Ground-state bootstrap of three coupled Kerr oscillators with two-photon driving

Bosonic modes a, b and c have, with no cut-off on the number of quanta,
  H = a†²a² − 2a†a + 2b†²b² − 3b†b + 2c†²c² − c†c − 0.25(c†² + c²) − 0.5(a†²b² + b†²a²) + 0.5(a†c† + ac).
Bound its lowest eigenvalue E₀ on both sides.

Bounds, including derived ones, are rounded outwards (lower ones down, upper ones up). Widths, growth factors and percentages come from the printed numbers.

Means are taken in a ground state, averaged over b → −b, (a, c) → (−a, −c) and complex conjugation, so they are real. The equations of motion are
  [a, H] = 2a†a² − a†b² − 2a + 0.5c†
  [b, H] = −b†a² + 4b†b² − 3b
  [c, H] = 4c†c² + 0.5a† − 0.5c† − c
Stationarity, ⟨[O, H]⟩ = 0, gives
  O = a²: 4⟨a†a³⟩ − 2⟨a†ab²⟩ − 2⟨a²⟩ + ⟨c†a⟩ − ⟨b²⟩ = 0
  O = b²: −2⟨b†a²b⟩ + 8⟨b†b³⟩ − ⟨a²⟩ − 2⟨b²⟩ = 0
  O = c²: 8⟨c†c³⟩ + ⟨c†a⟩ + 2⟨c²⟩ − ⟨c†c⟩ − 0.5 = 0
  O = b†²a²: 4⟨a†b†²a³⟩ + 2⟨a†²b†a²b⟩ − 8⟨b†³a²b⟩ − 2⟨a†b†²ab²⟩ + ⟨a†²a²⟩ + ⟨b†²c†a⟩ − ⟨b†²b²⟩ = 0
  O = ac: 2⟨a†a²c⟩ − ⟨b†²c†a⟩ + 4⟨c†ac²⟩ + 0.5⟨a†a⟩ − 3⟨ac⟩ − 0.5⟨c†a⟩ + 0.5⟨c†c⟩ + 0.5 = 0
No operator lowers the ground energy, so ⟨O†[H, O]⟩ ≥ 0:
  O = a: −2⟨a†²a²⟩ + ⟨b†²a²⟩ + 2⟨a†a⟩ − 0.5⟨ac⟩ ≥ 0
  O = a†: 2⟨a†²a²⟩ − ⟨b†²a²⟩ + 2⟨a†a⟩ + 0.5⟨ac⟩ − 2 ≥ 0
  O = b: ⟨b†²a²⟩ − 4⟨b†²b²⟩ + 3⟨b†b⟩ ≥ 0
  O = b†: −⟨b†²a²⟩ + 4⟨b†²b²⟩ + 5⟨b†b⟩ − 3 ≥ 0
  O = a†a: 2⟨b†²a²⟩ − 0.5⟨ac⟩ ≥ 0
  O = a†b: ⟨a†b†²a³⟩ + 2⟨a†²b†a²b⟩ − ⟨b†³a²b⟩ − 4⟨a†b†²ab²⟩ + ⟨b†²a²⟩ + 5⟨a†b†ab⟩ + 0.5⟨b†abc⟩ − 4⟨b†²b²⟩ + ⟨b†b⟩ ≥ 0

A product of two consecutive integers is nonnegative, so it may be subtracted:
  H − 0.0215(a†a − 1)(a†a − 2) − 0.561(a†a − 2)(a†a − 3) − 1.292(b†b − 1)(b†b − 2) − 0.104(b†b − 2)(b†b − 3) − 0.943(c†c − 1)(c†c − 2) = 0.4175a†²a² − 0.5(a†²b² + b†²a²) + 0.604b†²b² + 1.057c†²c² + 0.287a†a + 0.5(a†c† + ac) − 0.25(c†² + c²) + 0.886c†c − 8.503
This equals −9 + Σ v†Gv, where the positive pivots of G's Gaussian elimination show that it is a sum of squares:
  v = (c², 1), G = [1.057, −0.25; −0.25, 0.21], pivots ≈ 1.1, 0.15
    v†Gv = 1.057c†²c² − 0.25(c†² + c²) + 0.21
  v = (b², a²), G = [0.604, −0.5; −0.5, 0.4175], pivots ≈ 0.60, 0.0036
    v†Gv = 0.4175a†²a² − 0.5(a†²b² + b†²a²) + 0.604b†²b²
  v = (c, a†), G = [0.886, 0.5; 0.5, 0.287], pivots ≈ 0.89, 0.0048
    v†Gv = 0.287a†a + 0.5(a†c† + ac) + 0.886c†c + 0.287
So E₀ ≥ −9. With squares only, the optimum has ⟨(b†b − 1)(b†b − 2)⟩ = −0.21, which no whole number of quanta allows. Imposing the sign of such products, near the mean numbers that diagonalization gives for the Kerr modes and their total, closes 17% of its distance from the best upper bound found below.

By themselves, squares O†O with O above degree 2 add nothing, since their leading terms can't cancel. They count in the rows that impose both ⟨O†O⟩ ≥ 0 and ⟨O†[H, O]⟩ ≥ 0, which do not use the products. The table has the least and greatest ⟨H⟩ that the constraints allow, for all O up to a degree, from exactly checked semidefinite duals. The width between them is relative to 2.51, the best upper bound's gain over the best coherent state, whose energy is about −4.463.

constraints | free moments | lower | upper | width | seconds
squares only | 46 | −7.953 | none | — | 0.09
squares and such products | 46 | −7.781 | none | — | 0.2
both, degree 2 | 85 | −7.953 | −1.48 | 2.6 | 0.3
both, degree 3 | 286 | −7.54 | −4.07 | 1.4 | 15

A trial state with 18 oscillator states a mode gives E₀ ≤ −6.97. With constraints left out at degree 3, each bound's distance from the opposite end of the best interval, [−7.54, −6.97], grows by the factor in brackets:

restriction | lower | upper
O above degree 2 only annihilates | −7.953 (×1.7) | −1.50 (×1.7)
O above degree 2 has at most one creation operator | −7.67 (×1.2) | −1.73 (×1.7)
no O above degree 2 mixes modes | −7.953 (×1.7) | −2.49 (×1.5)
⟨O†[H, O]⟩ ≥ 0 only to degree 2, stationarity kept | −7.57 (×1.1) | −1.84 (×1.6)
⟨O†O⟩ only to degree 2 | −7.953 (×1.7) | −3.34 (×1.2)

With ⟨H⟩ at most the trial state's energy, the constraints bound other means, beside uncertified values.

mean of | certified at degree 3 | an optimum with squares only
a†a | [1.35, 2.34] | 2.16
b†b | [1.04, 1.89] | 1.70
c†c | [0.70, 1.10] | 0.97
a†²a² | [0.6, 3.7] | 2.65
a†² + a² | [−0.7, 1.8] | 0.16
a†b†ab | [1.5, 4.2] | 3.66

The best coherent state, rounded to a = 1.3, b = 1.1 and c = −0.8, gives E₀ ≤ −4.451. On the Fock states |0, 3, 1⟩, |1, 1, 0⟩, |1, 3, 2⟩, |2, 1, 1⟩, |3, 1, 2⟩,
  H = [2, 0, 0.5√2, −√3, 0; 0, −5, 0, 0.5√2, 0; 0.5√2, 0, 3, 0, −3; −√3, 0.5√2, 0, −6, 0.5√6; 0, 0, −3, 0.5√6, −1],
and the vector (0.2, −0.37, −0.09, 1, −0.25) gives E₀ ≤ −6.91. The ratio ⟨a†²a²⟩/⟨a†a⟩² is in [0.1, 2.1], which doesn't decide between bunching and antibunching.